Metropolis dynamics of an Ising chain with second-neighbour coupling

Each site of an infinite chain has a spin + or −. A configuration's weight has a factor 1/2 for each pair of equal neighbours, 3/2 for each equal pair at distance 2 and 4 for each + spin. Each site flips at the rate min(1, new weight/old weight). Bound the generator's gap Δ in equilibrium.

All bounds are rounded outwards (lower ones down, upper ones up), and the certificate's g − Σa is rounded down. The percentage width comes from the printed bounds, as does the percentage after “at least”, which is rounded down.

Minus the generator is H = Σhᵢ, where hᵢ flips site i (the dot), and is a projector times the sum g of its two rates:
context | + → − | − → + | g
++·++ | 4/9 | 1 | 13/9
++·+− −+·++ | 1 | 1 | 2
++·−+ +−·++ | 1/9 | 1 | 10/9
++·−− +−·+− −+·−+ −−·++ | 1/4 | 1 | 5/4
+−·−+ | 1/36 | 1 | 37/36
+−·−− −−·−+ | 1/16 | 1 | 17/16
−+·+− | 1 | 4/9 | 13/9
−+·−− −−·+− | 9/16 | 1 | 25/16
−−·−− | 9/64 | 1 | 73/64

Path coupling gives Δ ≥ κ if a one-site difference between two copies always heals faster, by κ, than it spreads. It spreads to a neighbour at the difference of that neighbour's two flip rates. The worst contexts, one for each net rate:
context | healing rate | spreading rates at offsets −2,−1,1,2 | net
−−+−·−+−− | 37/36 | 5/64, 5/9, 5/9, 5/64 | −23/96
++++·−+−− | 10/9 | 5/9, 3/4, 0, 5/64 | −157/576
++++·++++ | 13/9 | 5/9, 1/3, 1/3, 5/9 | −1/3
++++·++−− | 13/9 | 5/9, 1/3, 3/4, 5/16 | −73/144
−−++·++−− | 13/9 | 5/16, 3/4, 3/4, 5/16 | −49/72
So it fails.

On 2 free sites (in parentheses) between fixed ones, the slowest blocks of H are
++(++,+−,−+,−−)−+ (and 1 more with this spectrum): [[40,−4,−36,0], [−36,45,0,−9], [−36,0,37,−1], [0,−36,−36,72]]/36, characteristic polynomial x(1296x³ − 6984x² + 11929x − 6314), eigenvalues 0, 1.04, 1.95, 2.40
+−(++,+−,−+,−−)+− (and 1 more with this spectrum): [[160,−144,−16,0], [−64,68,0,−4], [−144,0,225,−81], [0,−144,−144,288]]/144, characteristic polynomial x(5184x³ − 26676x² + 42221x − 20706), eigenvalues 0, 0.995, 1.53, 2.62
+−(++,+−,−+,−−)−+: [[8,−4,−4,0], [−16,17,0,−1], [−16,0,17,−1], [0,−16,−16,32]]/16, characteristic polynomial x(16x − 17)(32x² − 114x + 97), eigenvalues 0, 17/16, (57 − √145)/32, (57 + √145)/32
−+(++,+−,−+,−−)−− (and 1 more with this spectrum): [[180,−36,−144,0], [−144,225,0,−81], [−64,0,73,−9], [0,−144,−144,288]]/144, characteristic polynomial x(9216x³ − 49024x² + 80164x − 40309), eigenvalues 0, 0.995, 1.63, 2.69

On 3 free sites, the slowest blocks of H are
+−(+++,++−,+−+,+−−,−++,−+−,−−+,−−−)−− (and 1 more with this spectrum): [[784,−144,−576,0,−64,0,0,0], [−576,1044,0,−324,0,−144,0,0], [−256,0,308,−36,0,0,−16,0], [0,−576,−576,1188,0,0,0,−36], [−576,0,0,0,1224,−324,−324,0], [0,−576,0,0,−576,1233,0,−81], [0,0,−576,0,−576,0,1233,−81], [0,0,0,−576,0,−576,−576,1728]]/576, eigenvalues 0, 0.846, 1.25, 1.67, 2.16, …
−−(+++,++−,+−+,+−−,−++,−+−,−−+,−−−)−−: [[864,−144,−576,0,−144,0,0,0], [−576,1224,0,−324,0,−324,0,0], [−256,0,328,−36,0,0,−36,0], [0,−576,−576,1233,0,0,0,−81], [−576,0,0,0,1224,−324,−324,0], [0,−576,0,0,−576,1233,0,−81], [0,0,−576,0,−576,0,1233,−81], [0,0,0,−576,0,−576,−576,1728]]/576, eigenvalues 0, 0.810, 1.38, 1.72, 2.19, …

A short certificate, checked exactly, is M = 0.5{h₁,h₂} + 0.5{h₂,h₃} + {h₁,h₃} + ΣᵢΣ_P aᵢ(P) g(P) Pᵢ ≥ 0, where h = Σg(P) P, with one projector P for each context:
context | g | a₁, a₂, a₃ | g − Σa
++·++ | 13/9 | 0.33, 0.35, 0.34 | 0.424
++·+− | 2 | 0.64, 0.34, 0.6 | 0.42
++·−+ | 10/9 | 0.18, 0.4, 0.11 | 0.421
++·−− | 5/4 | −0.05, 0.6, 0.28 | 0.42
+−·++ | 10/9 | 0.1, 0.41, 0.18 | 0.421
+−·+− | 5/4 | 0.6, 0.14, 0.09 | 0.42
+−·−+ | 37/36 | 0.4, −0.3, 0.5 | 0.427
+−·−− | 17/16 | 0.15, −0.1, 0.59 | 0.4225
−+·++ | 2 | 0.6, 0.34, 0.64 | 0.42
−+·+− | 13/9 | 0.46, 0.1, 0.46 | 0.424
−+·−+ | 5/4 | 0.05, 0.15, 0.63 | 0.42
−+·−− | 25/16 | −0.4, 0.3, 1.24 | 0.4225
−−·++ | 5/4 | 0.2, 0.65, −0.02 | 0.42
−−·+− | 25/16 | 1.25, 0.3, −0.41 | 0.4225
−−·−+ | 17/16 | 0.6, −0.1, 0.14 | 0.4225
−−·−− | 73/64 | 0.45, −0.2, 0.47 | 0.420625
The anticommutators have total weight 1 at each distance up to 2, as in H², and farther terms commute and have products ≥ 0. So the translates of M add up to at most H² − 0.42H, and Δ ≥ 0.42.

The transfer matrix on ++, +−, −+, −− is [[12,4,0,0], [0,0,24,2], [8,6,0,0], [0,0,16,3]]/4. From 4x⁴ − 15x³ − 27x² + 75x − 25 = 0 its top eigenvalue is 4.388, with left vector (1, 0.4652, 0.6942, 0.06392) and right (1, 1.388, 0.9303, 1.023). Unrounded, these give P(+++) = 0.290018, P(++−) = 0.134228, P(+−+) = 0.251013, P(+−−) = 0.022996, P(−++) = 0.134228, P(−+−) = 0.139781, P(−−+) = 0.022996, P(−−−) = 0.004740.

Upper bounds. A test function Σₓe^(ikx)uₓ gives Δ ≤ f/S, its Dirichlet form over its variance, per site. Below, [w] is 1 where the string w occurs and 0 elsewhere. For u = spin at k = π, f sums probability × rate × |change|² over one direction of each move that contributes: +(−→+)− 0.0230 × 1 × 4; ++(−→+)+ 0.123 × 1 × 4; −+(−→+)++ 0.0627 × 1 × 4; −+(−→+)+− 0.0653 × 4/9 × 4; −(−→+) 0.0277 × 1 × 4. S is the Fourier sum of the covariances at all distances, and both come from unrounded values. The best few distinct bounds from each length of string, with k the best multiple of π/2 or π/3 for each u:
u | mean | covariance at distance 0, 1, … | k | S | f | Δ ≤
spin | 0.397 | 0.843, −0.253, 0.214 | π | 2.248 | 1.062 | 0.473
[++] | 0.424 | 0.244, 0.110, 0.0183 | 0 | 0.537 | 0.905 | 1.69
[+−] | 0.274 | 0.199, −0.0751, 0.0530 | π | 0.5798 | 0.3114 | 0.538
[+−+] | 0.251 | 0.188, −0.0630, 0.0543 | π | 0.5506 | 0.2672 | 0.486
[−+−] | 0.140 | 0.120, −0.0195, 0.0458 | π | 0.3301 | 0.2698 | 0.818
[+−+−] | 0.128 | 0.112, −0.0164, 0.0434, −0.0164 | π | 0.3145 | 0.2678 | 0.852
Optimizing u on 3, 4, 5, 7, 9 sites (4, 8, 16, 64, 256 parameters, 0.6 s) gives Δ ≤ 0.4627, 0.4626, 0.4594, 0.4593, 0.4593 at k = π.

Lower bounds. Let εₘ be the least nonzero level of m consecutive terms with the worst fixed boundary. Terms more than 2 apart commute, so their products are ≥ 0, and ‖h‖ ≤ 2. Squaring the block and adding its translates, as Knabe did, then gives Δ ≥ (mεₘ − 2² × 2)/(m − 2), which no length below makes positive. More flexibly, a semidefinite program makes Σᵢⱼhᵢhⱼ/(m − |i − j|) − γΣhᵢ/m + Y⊗1 − 1⊗Y ≥ 0 on the block, where Y acts on the excited states of m − 1 terms, within each class of strings that they connect. Over all translates Y cancels and only distant products are missing, so H² ≥ γH and Δ ≥ γ.
m | largest matrix | εₘ ≥ | that boundary | unknowns in Y | γ | seconds
3 | 8 | 0.8103 | −−…−− | 96 | 0.437 | 0.07
4 | 16 | 0.7459 | −+…−− | 448 | 0.446 | 0.2
5 | 32 | 0.6616 | −−…−− | 1920 | 0.4577 | 3
6 | 64 | 0.6316 | −−…−− | – | not run | 0.05
7 | 128 | 0.5900 | −−…−− | – | not run | 0.1
8 | 256 | 0.5712 | −−…−− | – | not run | 0.6

What mattered at m = 5. Each version of that inequality is limited by a worst block state (uncertified), whose products at distance 0, 1, … add up to about the best γ, in units of its energy. With Y = 0 it has 14, 21, 30, 21, 14% of its energy on successive terms (averaged over degenerate states), whereas Y forces equal shares.
version | % of its energy in the leading contexts | products by distance | γ
Y = 0 | ++·+−: 23, −+·++: 23, ++·++: 13, −+·+−: 7, the rest: 34 | 1.639, −0.749, −0.562, 0.001, 0.003 | 0.332
no products beyond distance 2 | ++·++: 38, ++·+−: 16, −+·++: 16, −+·+−: 9, the rest: 21 | 1.562, −0.612, −0.504 | 0.446
full | ++·++: 35, ++·+−: 18, −+·++: 18, −+·+−: 8, the rest: 21 | 1.588, −0.624, −0.513, 0.001, 0.006 | 0.4577

So 0.4577 ≤ Δ ≤ 0.4593, a width of 0.35% of the upper bound. The level ε₈ exceeds Δ by at least 24%.